Handy–Bessis bounds for the potential 10/r⁶ − 5/r + 3r + 2r⁴ (three dimensions, ℓ = 0)

A particle in three dimensions has H = p² + V(r), with V = 10/r⁶ − 5/r + 3r + 2r⁴ and ħ = 2m = 1. Its angular momentum is ℓ = 0. Bound the lowest level of this sector, E₀.

Bounds, including derived ones, are rounded outwards (lower ones down, upper ones up). Widths come from the printed numbers.

The reduced radial function u obeys −u″ + Uu = Eu, with U = V, and vanishes at the origin faster than any power. The lowest state has no node, so μₜ = ∫rᵗu dr are the moments of a positive measure. For a test function h, (H − E)h = R with
  R = −h″ + (2r⁴ + 3r − 5r⁻¹ + 10r⁻⁶ − E)h.
At E = E₀, ∫Ru dr = 0. Taking h = rᵗ for any integer t gives
  2μₜ₊₄ + 3μₜ₊₁ − Eμₜ − 5μₜ₋₁ − t(t − 1)μₜ₋₂ + 10μₜ₋₆ = 0
With μ₀ = 1, in terms of E, μ₁, μ₋₁, μ₂, μ₋₂, μ₃, μ₋₃, μ₄, μ₋₄ and μ₅,
  μ₋₆ = 0.1E − 0.3μ₁ + 0.5μ₋₁ − 0.2μ₄
  μ₋₇ = −0.3 + 0.1Eμ₋₁ + 0.5μ₋₂ − 0.2μ₃ + 0.2μ₋₃
  μ₋₅ = 0.5 + 0.1Eμ₁ − 0.3μ₂ − 0.2μ₅
  μ₋₈ = −0.3μ₋₁ − 0.2μ₂ + 0.1Eμ₋₂ + 0.5μ₋₃ + 0.6μ₋₄

Their Hankel matrix must be positive, also when weighted by r. Where that fails, some h has R > 0, which the integral above forbids at E₀. At E = 10,
  h = r² − 7r + 16.6 − 14r⁻¹ + 4r⁻²
  h″ = 2 − 28r⁻³ + 24r⁻⁴
  R = 2r⁶ − 14r⁵ + 33.2r⁴ − 25r³ − 23r² + 114.8r − 175 + 69r⁻¹ + 30r⁻² + 8r⁻³ − 14r⁻⁴ − 70r⁻⁵ + 166r⁻⁶ − 140r⁻⁷ + 40r⁻⁸
R is positive for r > 0, with minimum 0.32 at r ≈ 1.21. As h > 0 too, the local energy E + R/h exceeds E, and E₀ > 10 (Barta).
At E = 13,
  h = r³ − 6r² + 13.4r − 14.118 + 7.83r⁻¹ − 2.3r⁻² + 0.3r⁻³
  h″ = 6r − 12 + 15.66r⁻³ − 13.8r⁻⁴ + 3.6r⁻⁵
  R = 2r⁷ − 12r⁶ + 26.8r⁵ − 25.236r⁴ − 15.34r³ + 108.6r² − 191.954r + 152.024 − 38.1r⁻¹ − 8.35r⁻² + 1.94r⁻³ − 47.7r⁻⁴ + 130.4r⁻⁵ − 141.18r⁻⁶ + 78.3r⁻⁷ − 23r⁻⁸ + 3r⁻⁹
R is positive for r > 0, with minimum 0.021 at r ≈ 1.17. Also h > 0, so E₀ > 13.
At E = 25,
  h = r³ − 11r² + 45.3r − 86.65 + 80.5r⁻¹ − 35.5r⁻² + 6r⁻³
  h″ = 6r − 22 + 161r⁻³ − 213r⁻⁴ + 72r⁻⁵
  R = 2r⁷ − 22r⁶ + 90.6r⁵ − 170.3r⁴ + 103r³ + 334.9r² − 1331.45r + 2203.25 − 1685.75r⁻¹ + 503r⁻² − 123.5r⁻³ + 73r⁻⁴ + 381r⁻⁵ − 866.5r⁻⁶ + 805r⁻⁷ − 355r⁻⁸ + 60r⁻⁹
R is positive for r > 0, with minimum 0.11 at r ≈ 0.901. Here h changes sign at r ≈ 0.753 and 1.92. Kept only where h < 0, so that hR < 0, the test function is a trial state of energy below E, so E₀ < 25.
At E = 17,
  h = r⁴ − 8.8r³ + 31.5r² − 59.28r + 64.0314 − 41.207r⁻¹ + 15.7r⁻² − 3.3r⁻³ + 0.3r⁻⁴
  h″ = 12r² − 52.8r + 63 − 82.414r⁻³ + 94.2r⁻⁴ − 39.6r⁻⁵ + 6r⁻⁶
  R = 2r⁸ − 17.6r⁷ + 63r⁶ − 115.56r⁵ + 84.6628r⁴ + 156.686r³ − 649.94r² + 1088.5542r − 978.1548 + 427.462r⁻¹ − 60.765r⁻² − 27.086r⁻³ + 232.2r⁻⁴ − 554.7r⁻⁵ + 634.314r⁻⁶ − 412.07r⁻⁷ + 157r⁻⁸ − 33r⁻⁹ + 3r⁻¹⁰
R is positive for r > 0, with minimum 0.0015 at r ≈ 1.55. Here h changes sign at r ≈ 0.630 and 2.01, so E₀ < 17.
The table has the best bounds found as more moments are used, each with an exactly checked h. Diagonalization guides the search for E. The interval's width is relative to the first excitation energy in this sector, E₁ − E₀ ≈ 17.6.

moments | matrix size | E₀ | width | seconds
r⁻⁶ to r⁴ | 6 | ≥ 6.8 | — | 0.03
r⁻⁷ to r⁵ | 7 | ≥ 6.8 | — | 0.04
r⁻⁸ to r⁶ | 8 | ≥ 12.2 | — | 0.06
r⁻⁹ to r⁷ | 9 | [13.7, 22.6] | 0.51 | 0.08
r⁻¹¹ to r⁹ | 11 | [15.86, 16.7] | 0.048 | 0.1
r⁻¹³ to r¹¹ | 13 | [15.949, 16.013] | 0.0036 | 0.2
r⁻¹⁵ to r¹³ | 15 | [15.9815, 15.9865] | 2.8×10⁻⁴ | 0.3
r⁻¹⁷ to r¹⁵ | 17 | [15.98503, 15.98556] | 3.0×10⁻⁵ | 0.4
r⁻²¹ to r¹⁹ | 21 | [15.9851314, 15.9851352] | 2.2×10⁻⁷ | 0.9

With moments from r⁻¹¹ to r⁹: without the matrix weighted by r, only E₀ ≥ 11.5 is found.

Let E* be the lowest level for ℓ = 1. With test functions h,
  R = −h″ + (2r⁴ + 3r − 5r⁻¹ + 2r⁻² + 10r⁻⁶ − E)h
  2μₜ₊₄ + 3μₜ₊₁ − Eμₜ − 5μₜ₋₁ − (t + 1)(t − 2)μₜ₋₂ + 10μₜ₋₆ = 0
  μ₋₆ = 0.1E − 0.3μ₁ + 0.5μ₋₁ − 0.2μ₋₂ − 0.2μ₄
  μ₋₇ = −0.3 + 0.1Eμ₋₁ + 0.5μ₋₂ − 0.2μ₃
  μ₋₅ = 0.5 + 0.1Eμ₁ − 0.2μ₋₁ − 0.3μ₂ − 0.2μ₅
At E = 12,
  h = r² − 6.5r + 14.16 − 11.2r⁻¹ + 3r⁻²
  h″ = 2 − 22.4r⁻³ + 18r⁻⁴
  R = 2r⁶ − 13r⁵ + 28.32r⁴ − 19.4r³ − 25.5r² + 115.48r − 171.02 + 59.6r⁻¹ + 48.32r⁻² − 15r⁻³ − 2r⁻⁴ − 65r⁻⁵ + 141.6r⁻⁶ − 112r⁻⁷ + 30r⁻⁸
R is positive for r > 0, with minimum 0.16 at r ≈ 1.25. Also h > 0, so E* > 12.
At E = 27,
  h = r³ − 11r² + 45.4r − 87.15 + 81.1r⁻¹ − 35.7r⁻² + 6r⁻³
  h″ = 6r − 22 + 162.2r⁻³ − 214.2r⁻⁴ + 72r⁻⁵
  R = 2r⁷ − 22r⁶ + 90.8r⁵ − 171.3r⁴ + 102.2r³ + 356.8r² − 1424.25r + 2369.35 − 1770.25r⁻¹ + 402.1r⁻² + 26.5r⁻³ + 2.8r⁻⁴ + 394r⁻⁵ − 871.5r⁻⁶ + 811r⁻⁷ − 357r⁻⁸ + 60r⁻⁹
R is positive for r > 0, with minimum 0.11 at r ≈ 0.907. Here h changes sign at r ≈ 0.768 and 1.97, so E* < 27.
Moments from r⁻²¹ to r¹⁹ put E* in [17.2783561, 17.2783605], and E* − E₀ in [1.2932209, 1.2932291].